Squares of spin sums for a Heisenberg magnet on a graph of five sites and seven bonds

Site i has spin sᵢ and spin vector Sᵢ (ħ = 1). Enclose the lowest eigenvalue E₀ of
  (a) H = S₁·S₂ + S₁·S₃ + S₁·S₄ + S₂·S₅ + S₃·S₄ + S₃·S₅ + S₄·S₅, with all spins 3/2
  (b) H = S₁·S₂ + 2S₁·S₃ + 2S₁·S₄ + S₂·S₅ + 2S₃·S₄ + 2S₃·S₅ + 2S₄·S₅, with all spins 5/2
  (c) H = 3S₁·S₂ + 2S₁·S₃ + 2S₁·S₄ + 3S₂·S₅ + 3S₃·S₄ + 2S₃·S₅ + 2S₄·S₅, with spin 2 on sites 1, 3, 4 and 5; 5/2 on site 2

Bounds are rounded outwards (lower ones down, upper ones up). Percentages come from the rounded numbers as printed, and those for product states are rounded up.

(a) Each Sᵢ² is a number, so any diagonal may be added to the matrix of couplings. The diagonal (3, 2, 1, 1, 3) makes it positive semidefinite:
  2H + 3S₁² + 2S₂² + S₃² + S₄² + 3S₅² = (1/2)(S₁ + 2S₂ + S₅)² + (S₁ + S₃ + S₄ + S₅)² + (3/2)(S₁ − S₅)².
So E₀ ≥ −[3·(15/4) + 2·(15/4) + 15/4 + 15/4 + 3·(15/4)]/2 = −75/4 = −18.75. Not every square can vanish:
  (S₁ + 2S₂ + S₅)² ≥ 3. With A = S₁ + S₅ and B = S₂ it equals 2(A + B)² − A² + 2B², which is least when A + B, A and B have the spins 1/2, 2 and 3/2.
  (S₁ − S₅)² ≥ 3. With A = S₁ and B = S₅ it equals −(A + B)² + 2A² + 2B², which is least when the spins are 3, 3/2 and 3/2.
This adds [(1/2)·3 + (3/2)·3]/2, and E₀ ≥ −63/4 = −15.75.

For an upper bound, take coherent spins in a plane, with sites 1 to 5 at 0°, 180°, 180°, 180°, 0°. Each bond gives its coupling times sᵢsⱼ times a cosine. Leaving out any zeros, ⟨H⟩ = (9/4)·(−1) + (9/4)·(−1) + (9/4)·(−1) + (9/4)·(−1) + 9/4 + (9/4)·(−1) + (9/4)·(−1) = −45/4 = −11.25. For classical vectors of lengths sᵢ the same identity gives H ≥ −45/4, so this is a classical ground state.

To do better, take the state with
  S₁ + S₅ (spin 3) and S₂ + S₃ + S₄ (spin 9/2) coupled to spin 3/2 up, with scalar product −33/2 and ⟨S₁ᶻ⟩ = ⟨S₅ᶻ⟩ = −9/10, ⟨S₂ᶻ⟩ = ⟨S₃ᶻ⟩ = ⟨S₄ᶻ⟩ = 11/10
In a group of sites at its largest spin p, Sᵢ acts as sᵢ/p times the group's spin, and an inner bond gives sᵢsⱼ. The moments follow from a rule: if spins p and q are coupled to total spin S with Sᶻ = S, the first has the mean z component [S(S+1) + p(p+1) − q(q+1)]/(2S + 2). This gives ⟨H⟩ = −11/4 − 11/4 − 11/4 − 11/4 + 9/4 − 11/4 − 11/4 = −57/4 = −14.25.

Hence −15.75 ≤ E₀ ≤ −14.25, a gap of 11% of the trial energy's depth below the spectrum's mean (at 0). Numerically (uncertified) E₀ ≈ −14.2500, so the lower bound has all of the slack.

(b) The diagonal (5, 2, 2, 2, 5) makes the couplings positive semidefinite:
  2H + 5S₁² + 2S₂² + 2S₃² + 2S₄² + 5S₅² = (1/2)(S₁ + 2S₂ + S₅)² + 2(S₁ + S₃ + S₄ + S₅)² + (5/2)(S₁ − S₅)².
So E₀ ≥ −[5·(35/4) + 2·(35/4) + 2·(35/4) + 2·(35/4) + 5·(35/4)]/2 = −70. Also
  (S₁ + 2S₂ + S₅)² ≥ 5. With A = S₁ + S₅ and B = S₂ it equals 2(A + B)² − A² + 2B², which is least when the spins are 3/2, 4 and 5/2.
  (S₁ − S₅)² ≥ 5. With A = S₁ and B = S₅ it equals −(A + B)² + 2A² + 2B², which is least when the spins are 5, 5/2 and 5/2.
This adds [(1/2)·5 + (5/2)·5]/2, and E₀ ≥ −125/2 = −62.5.

For an upper bound, take coherent spins in a plane, with sites 1 to 5 at 0°, 180°, 180°, 180°, 0°. Then ⟨H⟩ = (25/4)·(−1) + (25/2)·(−1) + (25/2)·(−1) + (25/4)·(−1) + 25/2 + (25/2)·(−1) + (25/2)·(−1) = −50. For classical vectors the same identity gives H ≥ −50, so this is a classical ground state.

To do better, take the state with
  S₁ + S₅ (spin 5) and S₂ + S₃ + S₄ (spin 15/2) coupled to spin 5/2 up, with scalar product −85/2 and ⟨S₁ᶻ⟩ = ⟨S₅ᶻ⟩ = −25/14, ⟨S₂ᶻ⟩ = ⟨S₃ᶻ⟩ = ⟨S₄ᶻ⟩ = 85/42
This gives ⟨H⟩ = −85/12 + 2·(−85/12) + 2·(−85/12) − 85/12 + 2·(25/4) + 2·(−85/12) + 2·(−85/12) = −175/3 ≤ −58.3333.

Hence −62.5 ≤ E₀ ≤ −58.3333, a gap of 7.1% of the trial energy's depth below the spectrum's mean (at 0). Numerically E₀ ≈ −58.6364, so the lower bound has 93% of the slack.

(c) The diagonal (6, 5, 3, 3, 7) makes the couplings positive semidefinite:
  2H + 6S₁² + 5S₂² + 3S₃² + 3S₄² + 7S₅² = (1/5)(3S₁ + 5S₂ + 3S₅)² + (1/3)(2S₁ + 3S₃ + 3S₄ + 2S₅)² + (1/645)(43S₁ − 47S₅)² + (19/43)S₅².
So E₀ ≥ −[6·6 + 5·(35/4) + 3·6 + 3·6 + 7·6]/2 = −631/8 = −78.875. Also
  (3S₁ + 5S₂ + 3S₅)² ≥ 95/4. With A = S₁ + S₅ and B = S₂ it equals 15(A + B)² − 6A² + 10B², which is least when the spins are 3/2, 4 and 5/2.
  (43S₁ − 47S₅)² ≥ 8180. With A = S₁ and B = S₅ it equals −2021(A + B)² + 3870A² + 4230B², which is least when the spins are 4, 2 and 2.
  S₅² ≥ 6, as its spin is at least 2.
This adds [(1/5)·(95/4) + (1/645)·8180 + (19/43)·6]/2, and E₀ ≥ −413/6 ≥ −68.8334.

For an upper bound, take coherent spins in a plane, with sites 1 to 5 at 0°, 180°, 240°, 120°, 0°. Then ⟨H⟩ = 15·(−1) + 8·(−1/2) + 8·(−1/2) + 15·(−1) + 12·(−1/2) + 8·(−1/2) + 8·(−1/2) = −52. For classical vectors the same identity gives H ≥ −429/8, so no product state is more than 3.2% deeper.

To do better, take the state with
  S₂ + S₃ + S₄ (spin 13/2) and S₁ + S₅ (spin 4) coupled to spin 5/2 up, with scalar product −30 and ⟨S₁ᶻ⟩ = ⟨S₅ᶻ⟩ = −10/7, ⟨S₂ᶻ⟩ = 375/182, ⟨S₃ᶻ⟩ = ⟨S₄ᶻ⟩ = 150/91
This gives ⟨H⟩ = 3·(−75/13) + 2·(−60/13) + 2·(−60/13) + 3·(−75/13) + 3·4 + 2·(−60/13) + 2·(−60/13) = −774/13 ≤ −59.5384.

Hence −68.8334 ≤ E₀ ≤ −59.5384, a gap of 16% of the trial energy's depth below the spectrum's mean (at 0). Numerically E₀ ≈ −65.2783, so the upper bound has 62% of the slack.